At which order in the interaction does each density-matrix bound fail? H₃SiNO, (6e, 6o)

The model geometry is Cs, with these bond lengths in Å: N–O 1.20; Si–N 1.88; Si–H1, Si–H3 1.49; Si–H2 1.49. Angles: O–N–Si 117°, H2–Si–N 113°, H1–Si–N 104°. Dihedrals: H1–Si–N–O 122°, H2–Si–N–O 0°. H is the Coulomb Hamiltonian of 6 electrons in the 6 active orbitals of a ¹A′ CASSCF/def2-SVP solution, with 13 inner orbitals (11 a′, 2 a″) kept full. The orbitals listed are the canonical Hartree–Fock orbitals of this H. This finite model is defined by its integrals in double precision, and its lower bounds say nothing about the continuum.

Orbitals (Cs labels; main atomic weights):
1 (a′): on N; N 2s 48%, N 2p 47%
2 (a′): σ(Si–H1, Si–H3); H1/H3 1s 52%, Si 3p 23%
3 (a″): σ(Si–H1, Si–H3); H1/H3 1s 57%, Si 3p 40%
4 (a″): π*(N–O); N 2p 47%, O 2p 30%, non-valence 15%
5 (a′): σ*(Si–H1, Si–H3); H1/H3 1s 45%, Si 3s 32%
6 (a″): σ*(Si–H1, Si–H3); Si 3p 48%, H1/H3 1s 35%

The determinant Φ with occupations |222000⟩ lies at −419.6833 hartree. E is H's lowest singlet eigenvalue, in millihartree (mEh) from there, and −E will be called the correlation energy. Now let F be Φ's Fock operator and H(λ) = F + λ(H − F), with integrals again in double precision. E(λ) is its lowest singlet eigenvalue minus ⟨Φ|H(λ)|Φ⟩. How do the lower bounds on E(λ)/λ² depend on λ?

Energy bounds are rounded outwards (lower ones down, upper ones up). The gaps and percentages that follow come from the printed numbers, and are rounded up where marked ≤.

⟨H⟩ is linear in the one- and two-electron density matrices (the moments), so its minimum under conditions that every state obeys is a lower bound, here certified in interval arithmetic. The minimizing moments are called the optimum. With annihilators a, occupations n = a†a and their total N, ⟨B†B⟩ ≥ 0 for any linear combination B of monomials aa (D), a†a† (Q) or a†a (G). For aaa (T1) or a†aa (T2), the three-electron terms cancel in ⟨B†B + BB†⟩ ≥ 0. The moments are spin-invariant, and obey the sum rules ⟨X(N − 6)⟩ = ⟨XS_z⟩ = 0 for X = 1 or a†a.

The orbital energies are −661, −605, −513, 450, 505, 631 mEh. As λ → 0, E/λ² tends to the MP2 energy. In it, moving electrons i,j → a,b gives −c(x² + y² − xy)/Δ, with the repulsion integrals x = (i,a|j,b) and y = (i,b|j,a), the rise Δ in orbital energies, and c = 1, 2 or 4 orderings of the indices. The largest terms are:
2,3 → 5,6: (2,5|3,6) = −63 and (2,6|3,5) = −56, so −4×(63² + 56² − 63×56)/2254 = −6.3
1,1 → 4,4: (1,4|1,4) = 100, so −100²/2222 = −4.5
3,3 → 5,5: (3,5|3,5) = 80, so −80²/2036 = −3.1
2,2 → 5,5: (2,5|2,5) = 83, so −83²/2220 = −3.1
3,3 → 6,6: (3,6|3,6) = 69, so −69²/2288 = −2.1
1,1 → 4,6: (1,4|1,6) = 41, so −2×41²/2403 = −1.4
2,3 → 4,5: (2,4|3,5) = 25 and (2,5|3,4) = 25, so −4×(25² + 25² − 25×25)/2073 = −1.2
From unrounded integrals, all terms add up to −23.85 (uncertified).

Bounds on E/λ², from above by the numerically exact full-CI state Ψ, with each gap as a share of that correlation energy. Pauli caps each spin orbital at one electron, and – was not solved.
λ | weight of Φ | upper | D+Pauli | DQ | DG | DQG | DQG+T1 | DQG+T1+T2
1/32 | 0.99999 | −24.1303 | −39896 (165236%) | −51.4 (113%) | −24.432 (1.3%) | −24.353 (0.92%) | −24.1400 (0.040%) | –
1/16 | 0.99996 | −24.4183 | −19992 (81773%) | −51.4 (110%) | −24.724 (1.3%) | −24.644 (0.92%) | −24.4280 (0.040%) | –
1/8 | 0.9998 | −25.0152 | −10041 (40040%) | −51.4 (105%) | −25.331 (1.3%) | −25.246 (0.92%) | −25.0251 (0.040%) | −25.0153 (≤ 0.00040%)
1/4 | 0.9992 | −26.2995 | −5066 (19163%) | −51.6 (96%) | −26.639 (1.3%) | −26.542 (0.92%) | −26.3101 (0.040%) | −26.2996 (≤ 0.00039%)
1/2 | 0.9959 | −29.3001 | −2582 (8712%) | −52.0 (77%) | −29.700 (1.4%) | −29.571 (0.92%) | −29.3136 (0.046%) | −29.3003 (≤ 0.00069%)
1 | 0.973 | −37.8644 | −1356 (3481%) | −53.06 (40%) | −38.452 (1.6%) | −38.218 (0.93%) | −37.8959 (0.083%) | −37.8650 (0.0016%)
2 | 0.602 | −83.474 | −889 (965%) | −504 (504%) | −95.27 (14%) | −90.01 (7.8%) | −84.065 (0.71%) | −83.763 (0.35%)
−1/2 | 0.9981 | −20.0938 | −2741 (13541%) | −67.3 (235%) | −20.349 (1.3%) | −20.2832 (0.94%) | −20.1055 (0.058%) | −20.0940 (≤ 0.0010%)
−1 | 0.994 | −17.3564 | −1489 (8479%) | −117.5 (577%) | −17.596 (1.4%) | −17.5268 (0.98%) | −17.3735 (0.099%) | −17.3566 (≤ 0.0012%)
seconds at λ = 1 | – | – | 0.02 | 0.03 | 0.04 | 0.05 | 0.09 | 0.5

If a gap in E goes as λᵖ, then doubling λ multiplies the gap in E/λ² by 2ᵖ⁻².
conditions | λ | p
D+Pauli | 1/32 to 1/16 | 2 + log₂(19967.5817/39871.8697) = 1.0
DQ | 1/32 to 1/16 | 2 + log₂(26.9817/27.2697) = 2.0
DG | 1/32 to 1/16 | 2 + log₂(0.3057/0.3017) = 2.0
DQG | 1/32 to 1/16 | 2 + log₂(0.2257/0.2227) = 2.0
DQG+T1 | 1/32 to 1/16 | 2 + log₂(0.0097/0.0097) = 2.0
To judge by these couplings: D+Pauli fails already at first order; DQ, DG, DQG and DQG+T1 get the second-order (MP2) term wrong; DQG+T1+T2 is too tight to measure.

An eigenvalue is the least value of a condition's mean square over B with coefficients of norm 1. These are uncertified, like the moments below (– if above −10⁻⁵).
λ | 1/8 | 1/4 | 1/2 | 1 | 2 | −1/2 | −1
G at the DQ optimum | −0.00094 | −0.0038 | −0.015 | −0.067 | −2.0 | −0.020 | −0.19
T1 at the DQG optimum | – | −0.00003 | −0.00014 | −0.0012 | −0.091 | −0.00008 | −0.00069
T2 at the DQG optimum | −0.00001 | −0.00005 | −0.00055 | −0.0065 | −0.15 | −0.00025 | −0.0017

At λ = 1/4, the DQ optimum violates G, for example on orbitals 2, 3 [σ(Si–H1, Si–H3)]. Take B₁ = a†₃↑a₂↓ and B₂ = a†₂↑a₃↓.
rounded mean of | Ψ | DQ
B₁†B₁ = n₂↓(1−n₃↑) = n₂↓ − n₂↓n₃↑ | 0.00021 | −0.00018
B₂†B₂ = (1−n₂↑)n₃↓ = n₃↓ − n₂↑n₃↓ | 0.00014 | −0.00018
B₁†B₂ = a†₂↓a₃↑a†₂↑a₃↓ = −a†₂↑a†₂↓a₃↓a₃↑ | −0.00017 | −0.00053
The last column's −0.00018 for B₁ is already impossible, and the cross term makes it worse. For B = B₁ + B₂, ⟨B†B⟩ = −0.00018 − 0.00018 − 2×0.00053 = −0.00142, against 0.00001 in Ψ.

At λ = 1/4, the DQG optimum violates T1, for example on orbitals 2, 3 [σ(Si–H1, Si–H3)] and 5 [σ*(Si–H1, Si–H3)]. Take B₁ = a₅↑a₃↓a₃↑ and B₂ = a₅↑a₂↓a₂↑ (braces are anticommutators).
rounded mean of | Ψ | DQG
{B₁†, B₁} = n₃↑n₃↓n₅↑ + (1−n₃↑)(1−n₃↓)(1−n₅↑) = 1 − n₃↑ − n₃↓ − n₅↑ + n₃↑n₃↓ + n₃↑n₅↑ + n₃↓n₅↑ | 0.000197 | 0.000236
{B₂†, B₂} = n₂↑n₂↓n₅↑ + (1−n₂↑)(1−n₂↓)(1−n₅↑) | 0.000150 | 0.000117
{B₁†, B₂} = [n₅↑ + (1−n₅↑)]a†₃↑a†₃↓a₂↓a₂↑ = a†₃↑a†₃↓a₂↓a₂↑ | 0.000167 | 0.000184
In the last column the cross term's size exceeds the Cauchy–Schwarz limit √(0.000236×0.000117) = 0.000166. For B = 2B₁ − 3B₂, ⟨B†B + BB†⟩ = 4×0.000236 + 9×0.000117 − 12×0.000184 = −0.000211, against 0.000134 in Ψ.

At λ = 1/4, the DQG optimum violates T2, for example on orbitals 2, 3 [σ(Si–H1, Si–H3)], 4 [π*(N–O)] and 5, 6 [σ*(Si–H1, Si–H3)]. Take B₁ = a†₂↓a₅↑a₃↑, B₂ = a†₃↓a₄↑a₃↑ and B₃ = a†₃↓a₆↑a₃↑.
rounded mean of | Ψ | DQG
{B₁†, B₁} = (1−n₂↓)n₃↑n₅↑ + n₂↓(1−n₃↑)(1−n₅↑) = n₂↓ − n₂↓n₃↑ − n₂↓n₅↑ + n₃↑n₅↑ | 0.000197 | 0.000239
{B₂†, B₂} = n₃↑(1−n₃↓)n₄↑ + (1−n₃↑)n₃↓(1−n₄↑) | 0.000131 | 0.000111
{B₃†, B₃} = n₃↑(1−n₃↓)n₆↑ + (1−n₃↑)n₃↓(1−n₆↑) | 0.000120 | 0.000097
{B₁†, B₂} = −[n₃↑ + (1−n₃↑)]a†₃↓a†₅↑a₄↑a₂↓ = −a†₃↓a†₅↑a₄↑a₂↓ | 0.000064 | 0.000077
{B₁†, B₃} = −[n₃↑ + (1−n₃↑)]a†₃↓a†₅↑a₆↑a₂↓ = −a†₃↓a†₅↑a₆↑a₂↓ | −0.000140 | −0.000156
{B₂†, B₃} = [n₃↑(1−n₃↓) − (1−n₃↑)n₃↓]a†₄↑a₆↑ = (n₃↑ − n₃↓)a†₄↑a₆↑ | 0.000003 | −0.000001
For B = 2B₁ − B₂ + 3B₃, the last column gives ⟨B†B + BB†⟩ = 4×0.000239 + 0.000111 + 9×0.000097 − 4×0.000077 − 12×0.000156 + 6×0.000001 = −0.000234, against 0.000045 in Ψ.

At λ = 2, the DQ optimum violates G, for example on orbitals 1 [on N] and 6 [σ*(Si–H1, Si–H3)]. For B = a†₁↑a₆↓, B†B = (1−n₁↑)n₆↓ = n₆↓ − n₁↑n₆↓ has the mean 0.041 in Ψ, but −0.417 in that optimum.

At λ = −1, the DG optimum violates Q, for example on orbitals 3 [σ(Si–H1, Si–H3)] and 5, 6 [σ*(Si–H1, Si–H3)]. Take B₁ = a†₆↑a†₆↓, B₂ = a†₅↑a†₅↓ and B₃ = a†₃↑a†₃↓.
rounded mean of | Ψ | DG
B₁†B₁ = (1−n₆↑)(1−n₆↓) = 1 − n₆↑ − n₆↓ + n₆↑n₆↓ | 0.9973 | 0.9977
B₂†B₂ = (1−n₅↑)(1−n₅↓) = 1 − n₅↑ − n₅↓ + n₅↑n₅↓ | 0.9966 | 0.9970
B₃†B₃ = (1−n₃↑)(1−n₃↓) = 1 − n₃↑ − n₃↓ + n₃↑n₃↓ | 0.0016 | 0.0013
B₁†B₂ = a₆↓a₆↑a†₅↑a†₅↓ = a†₅↑a†₅↓a₆↓a₆↑ | 0.0011 | 0.0014
B₁†B₃ = a₆↓a₆↑a†₃↑a†₃↓ = a†₃↑a†₃↓a₆↓a₆↑ | 0.0231 | 0.0307
B₂†B₃ = a₅↓a₅↑a†₃↑a†₃↓ = a†₃↑a†₃↓a₅↓a₅↑ | 0.0291 | 0.0274
For B = B₁ + B₂ − 27B₃, the last column gives ⟨B†B⟩ = 0.9977 + 0.9970 + 729×0.0013 + 2×0.0014 − 54×0.0307 − 54×0.0274 = −0.1922, against 0.3437 in Ψ.

The DQ gap is 26 times the DG gap with repulsion (λ = 1), and 418 times it with attraction (λ = −1).